Nine quantum particles joined as a tree with four leaves: bounds from springs

Nine distinguishable particles of mass 1 move in the one-dimensional continuum at zero total momentum. They are bonded along 12, 13, 26, 34, 35, 67, 69, 78, and H = Σpᵢ²/2mᵢ + Σ_bonds v(r), with ħ = 1. Bound the ground-state energy E for v = ln r and v = r.

Bounds are rounded outwards (lower ones down, upper ones up), and the constants in their formulas in the safe direction. Percentages come from the printed numbers.

If the kinetic energy is at least Σap², with each p conjugate to its bond, then E is at least the sum of the lowest levels e(a) of ap² + v. The naive split divides each particle's 1/2m equally among its bonds. Any springs kr²/2 on the bonds give a split that wastes nothing: if their ground state has ⟨r²⟩ = (1/2)D on a bond, then a = kD²/2 and p = Σₗ⟨rₗ·r⟩pₗ/⟨r²⟩ (optimized Hall–Post). In the tables D, a and e are rounded down in turn, and sums count each bond of a row. For k = 1 the normal modes' z = ω² solve (z − 1)²(z⁶ − 14z⁵ + 74z⁴ − 182z³ + 205z² − 86z + 9) = 0, and are 0.154, 0.576, 1, 1, 2.11, 2.68, 4.07, 4.41, so Σω = ΣD ≈ 10.36.
bonds | naive a | D | a
12 | 1/4 + 1/4 = 1/2 | 1.27230 | 0.80937
13 | 1/4 + 1/6 = 5/12 | 1.24880 | 0.77975
26 | 1/4 + 1/6 = 5/12 | 1.24227 | 0.77161
34, 35 | 1/6 + 1/2 = 2/3 | 1.32824 | 0.88211
67 | 1/6 + 1/4 = 5/12 | 1.25770 | 0.79090
69 | 1/6 + 1/2 = 2/3 | 1.32545 | 0.87840
78 | 1/4 + 1/2 = 3/4 | 1.35547 | 0.91864

For v = ln r, scaling gives e(a) ≥ −0.529838 + (ln a)/2. The best springs obey k ∝ 1/D, solved by iteration (0.08 s) and rounded.
bond | naive e | e at k = 1 | tuned k | D | a | e
12 | −0.8765 | −0.6356 | 0.96 | 1.29603 | 0.80625 | −0.6376
13 | −0.9676 | −0.6543 | 0.99 | 1.26092 | 0.78701 | −0.6496
26 | −0.9676 | −0.6595 | 1 | 1.24724 | 0.77780 | −0.6555
34 (×2) | −0.7326 | −0.5926 | 0.89 | 1.40522 | 0.87871 | −0.5945
67 | −0.9676 | −0.6472 | 0.98 | 1.27634 | 0.79823 | −0.6426
69 | −0.7326 | −0.5947 | 0.89 | 1.40017 | 0.87241 | −0.5981
78 | −0.6737 | −0.5723 | 0.85 | 1.46484 | 0.91194 | −0.5760
Summing over bonds gives E ≥ −6.6508 (naive), −4.9488 (k = 1) and −4.9484 (tuned k). Parabolas α + 2.57 kr²/2 that touch v lie above it, so envelope theory gives Σα + (1/2)Σω ≤ −7.4840 + 4.9916 × √2.57, and E ≤ 0.5182. A Gaussian with variances sD has ⟨H⟩ ≤ 1.2479/s + 4 ln s − 3.9040, so E ≤ −4.5633 at s = 0.312. Write it as exp(−ρ²/4s). Any function of this hyperradius ρ sees at most −0.62395∇² + 8 ln ρ − 11.701 in 8 dimensions, the operator that reproduces those terms, so E ≤ −4.6427. On a tree, a product of two-body ground states has no cross terms, so E ≤ 8 e(1) ≤ −4.2386, as e(1) ≤ −0.529837.
Thus −4.9484 ≤ E ≤ −4.6427. Relative to ⟨T⟩ = 4, the three splits fall short by 50%, 7.7% and 7.6%, and the envelope misses by 129%. Tuning the springs closes under 1% of the gap left at k = 1.

For v = r, scaling gives e(a) ≥ 1.01879 a^(1/3). The best springs obey k ∝ 1/√D, solved by iteration (0.08 s) and rounded.
bond | naive e | e at k = 1 | tuned k | D | a | e
12 | 0.8086 | 0.949438 | 0.99 | 1.27808 | 0.80857 | 0.949126
13 | 0.7609 | 0.937712 | 1 | 1.25099 | 0.78248 | 0.938805
26 | 0.7609 | 0.934438 | 1 | 1.24390 | 0.77364 | 0.935257
34 (×2) | 0.8899 | 0.977069 | 0.96 | 1.35464 | 0.88082 | 0.976593
67 | 0.7609 | 0.942161 | 0.99 | 1.26568 | 0.79296 | 0.942978
69 | 0.8899 | 0.975698 | 0.96 | 1.35122 | 0.87638 | 0.974949
78 | 0.9256 | 0.990375 | 0.95 | 1.38923 | 0.91673 | 0.989688
Summing over bonds gives E ≥ 6.6866 (naive), 7.683960 (k = 1) and 7.683989 (tuned k). Parabolas α + 1.37 kr²/2 that touch v lie above it, so envelope theory gives Σα + (1/2)Σω ≤ 2.9920 + 5.1156 × √1.37, and E ≤ 8.9797. A Gaussian with variances sD has ⟨H⟩ ≤ 1.2789/s + 7.3072 √s, so E ≤ 7.7247 at s = 0.497. Functions of its hyperradius see at most −0.63945∇² + 2.6653 ρ in 8 dimensions, so E ≤ 7.7147. On a tree, a product of two-body ground states has no cross terms, so E ≤ 8 e(1) ≤ 8.1504, as e(1) ≤ 1.0188.
Thus 7.683989 ≤ E ≤ 7.7147. Relative to the best upper bound, the three splits fall short by 13%, 0.40% and 0.40%, and the envelope misses by 16%. Tuning the springs closes under 1% of the gap left at k = 1.